Uncertainty principles compared for a three-term power-law potential in four dimensions

A particle in four dimensions has H = −∇² + V with V = 2r² + 4r − 6/r (ħ²/2m = 1). E₀ is its lowest energy with angular momentum ℓ = 1. Find which inequalities for the kinetic energy T bound E₀, and how well.

Bounds are rounded outwards (lower ones down, upper ones up). Gaps and percentages come from the rounded numbers as printed.

Writing ψ = rYf(r), with Y a spherical harmonic, makes f a radial function in 6 dimensions, with ∇²f = f″ + 5f′/r and weight r⁵.

The radial field r^q has divergence (q + 5)r^(q − 1), so Cauchy–Schwarz gives 4T⟨r^(2q)⟩ ≥ (q + 5)²⟨r^(q − 1)⟩². The power means ⟨r^k⟩^(1/k) grow with k.

Hardy, q = −1. T ≥ 4⟨1/r²⟩, so H ≥ U = 2r² + 4r − 6/r + 4/r², and
  r²(U − 16/5) = 2r⁴ + 4r³ − 16r²/5 − 6r + 4 = 2(r² + r − 11/8)² + (3/10)(r − 5/6)² + 1/96 ≥ 0
gives E₀ ≥ 16/5 = 3.2.

Coulomb, q = 0. With s = 1/⟨1/r⟩, T ≥ 25/(4s²), while ⟨r²⟩ ≥ s², ⟨r⟩ ≥ s and ⟨1/r⟩ = 1/s. So ⟨H⟩ ≥ F = 2s² + 4s − 6/s + 25/(4s²), and
  s²(F − 49/8) = 2s⁴ + 4s³ − 49s²/8 − 6s + 25/4 = (s − 1)²(2s² + 8s + 7/4) + (49/8)(s − 6/7)² ≥ 0
gives E₀ ≥ 49/8 > 6.12.

Heisenberg, q = 1. With s = √⟨r²⟩, T ≥ 9/s². But ⟨r⟩ ≤ s and ⟨1/r⟩ ≥ 1/s point the wrong way for 4r and −6/r, so the minimum of 2s² + 4s − 6/s + 9/s², about 8.803, is not shown to be a bound. Numerically it lies above E₀.

Sharing T. A share α holds off the attraction, as αT − 6⟨1/r⟩ ≥ −36/(25α) by q = 0, and the rest uses q = 1/2, with s = ⟨r⟩ and T ≥ 121/(16s²). The best share is near 0.44. For α = 1/2 the rest is at least F = 2s² + 4s + 121/(32s²), and
  s²(F − 39/4) = 2s⁴ + 4s³ − 39s²/4 + 121/32 = (s − 1)²(2s² + 8s + 9/4) + 2(s − 7/8)² ≥ 0
gives E₀ ≥ −72/25 + 39/4 = 687/100 = 6.87.

Upper bound. The mean energy of any trial state is at least E₀. The state f = e^(−a²r²/2) has ⟨rⁿ⁺²⟩/⟨rⁿ⟩ = (n + 6)/(2a²) and ⟨r⟩ = 15√π/(16a), and kinetic energy 3a². So ⟨H⟩ = 3a² + 6/a² + 15√π/(4a) − 9√π·a/4, which has a minimum near a = 1.59, and a = 5/3 gives E₀ ≤ 25/3 + 54/25 + 9√π/4 − 15√π/4 = 787/75 − 3√π/2 < 7.84.

So 6.87 ≤ E₀ ≤ 7.84, a gap of 13% of the kinetic energy (7.73). Numerically (uncertified) E₀ ≈ 7.678. On the same scale the lower bounds 3.20, 6.12 and 6.87 miss it by 58%, 20% and 10%, and the upper by 2.1%.